A particle in a polyomino of 14 squares with two partitions

· · A B ·
C D E F G
H I J K L
M N · · ·

A to N are unit squares. Walls of zero thickness stand between A and E and between F and K. Bound the lowest eigenvalue λ of the continuum −∇² in the lettered region, with ψ = 0 on its walls. How much does λ rise when one square is removed?

Bounds, including those on each rise, are rounded outwards (lower ones down, upper ones up). Gaps and rises come from the printed bounds.

Enlarging the region lowers λ, so the enclosing 5×4 box gives λ ≥ π²(1/25 + 1/16) ≥ 1.011. Rounding it into a disc of the same area 14 also lowers it (Faber–Krahn), so λ ≥ 2.4048²π/14 ≥ 1.297. Along a wall-to-wall chord of length ℓ, the kinetic energy is at least π²/ℓ² per unit probability. Summed over the axis-parallel chords through a point, 1/ℓ² is 1/25 + 1/9 = 34/225 in C, D, H and I; 1/25 + 1/4 = 29/100 in E, F, G, J and L; 1/9 + 1/4 = 13/36 in M and N; 1/4 + 1/4 = 1/2 in B; 1/25 + 1 = 26/25 in K; 1/4 + 1 = 5/4 in A. So λ ≥ 34π²/225 ≥ 1.491.

The inscribed 3×2 rectangle CDEHIJ gives λ ≤ 13π²/36 ≤ 3.565. A better trial state mixes the normalized ground states of three rectangles, each extended by zero: u₁ on CDEHIJ (3×2, level 3.565), u₂ on CDHIMN (2×3, level 3.565) and u₃ on HIJKL (5×1, level 10.27). Where they overlap, (∫uᵢuⱼ, ∫∇uᵢ·∇uⱼ) is (0.656, 1.44) for u₁u₂; (0.439, 1.26) for u₁u₃; (0.326, 0.487) for u₂u₃. These are rounded to the safe side, and ψ = 10u₁ + 10u₂ + u₃ has ∫ψ² ≥ 347.5 and ∫|∇ψ|² ≤ 1046.21, so λ ≤ 3.011.

Hersch's method gives each shared edge its own number p, and adds p∫ψ² over that edge to the energy on one side and −p∫ψ² on the other, which changes nothing in total. Each square then separates into intervals with these Robin coefficients at their ends (∞ at walls), and λ is at least the lowest square's level. The table gives each interval's two coefficients and its ground state, with rounded constants and coordinates measured within the square, and adds up the exact levels, each rounded down.

square | x ends: ground state | y ends: ground state | level ≥
A | (∞, −2.74): sinh(2.72x) | (∞, ∞): sin(πy) | −7.378 + 9.869 = 2.491
B | (2.74, ∞): sin(2.42(1−x)) | (−1.92, ∞): sinh(1.82(1−y)) | 5.848 − 3.321 = 2.527
C | (∞, −0.58): sin(1.08x) | (−0.51, ∞): sin(1.15(1−y)) | 1.159 + 1.333 = 2.492
D | (0.58, 0.39): cos(0.943x − 0.55) | (−0.39, ∞): sin(1.27(1−y)) | 0.889 + 1.622 = 2.511
E | (−0.39, 1.62): sin(0.649(1−x) + 0.38) | (−0.19, ∞): sin(1.44(1−y)) | 0.420 + 2.072 = 2.492
F | (−1.62, 1.5): cosh(1.63(1−x) + 1.6) | (∞, 1.92): sin(2.27y) | −2.641 + 5.163 = 2.522
G | (−1.5, ∞): sinh(1.29(1−x)) | (1.03, ∞): sin(2.04(1−y)) | −1.659 + 4.156 = 2.497
H | (∞, −0.47): sin(1.20x) | (0.66, 0.51): cos(1.03y − 0.57) | 1.431 + 1.060 = 2.491
I | (0.47, 0.87): cos(1.08x − 0.41) | (1.23, 0.39): cos(1.15y − 0.82) | 1.176 + 1.317 = 2.493
J | (−0.87, 2.69): sinh(0.571(1−x) + 0.22) | (∞, 0.19): sin(1.68y) | −0.327 + 2.833 = 2.506
K | (−2.69, −0.06): cosh(2.71(1−x) − 0.022) | (∞, ∞): sin(πy) | −7.370 + 9.869 = 2.499
L | (0.06, ∞): sin(1.61(1−x)) | (∞, −1.03): sinh(0.301y) | 2.585 − 0.091 = 2.494
M | (∞, −0.42): sin(1.25x) | (∞, −0.66): sin(0.976y) | 1.551 + 0.953 = 2.504
N | (0.42, ∞): sin(1.80(1−x)) | (∞, −1.23): sinh(0.850y) | 3.240 − 0.723 = 2.517

Hence λ ≥ 2.491, set by A and H. Subdividing tightens this. Each row below uses the optimal p on its grid for the lower bound, and Rayleigh–Ritz with piecewise biquadratic functions for the upper one. Graded parts grow as 1:3:5:… from both ends.

parts per side | numbers p | functions | lower | upper | gap/upper | time
1 | 17 | 34 | 2.499 | 2.702 | 7.5% | 5 ms
2 equal | 90 | 180 | 2.572 | 2.677 | 3.9% | 10 ms
4 equal | 404 | 808 | 2.616 | 2.667 | 1.9% | 30 ms
8 equal | 1704 | 3408 | 2.638 | 2.663 | 0.94% | 0.1 s
8 graded | 1704 | 3408 | 2.648 | 2.660 | 0.45% | 0.1 s
16 graded | 6992 | 13984 | 2.6556 | 2.6591 | 0.13% | 0.7 s

The certificate's 2.491 closes 86% of the gap between the chords' 1.491 and the upper bound 2.6591.

Removing a square can only raise λ. The same method encloses the new level, here for seven of the squares, favouring the well-occupied ones, beside the (uncertified) probability that each held before. Rises are measured from [2.6556, 2.6591].

removed | probability | lower | upper | rise
C | 6.2% | 3.520 | 3.539 | 32% to 34%
D | 18% | 4.452 | 4.462 | 67% to 69%
H | 16% | 4.038 | 4.058 | 51% to 53%
I | 36% | 6.450 | 6.526 | 142% to 146%
J | 8.0% | 3.480 | 3.483 | 30% to 32%
K | 0.1% | 2.697 | 2.702 | 1.4% to 1.8%
M | 4.1% | 3.129 | 3.139 | 17% to 19%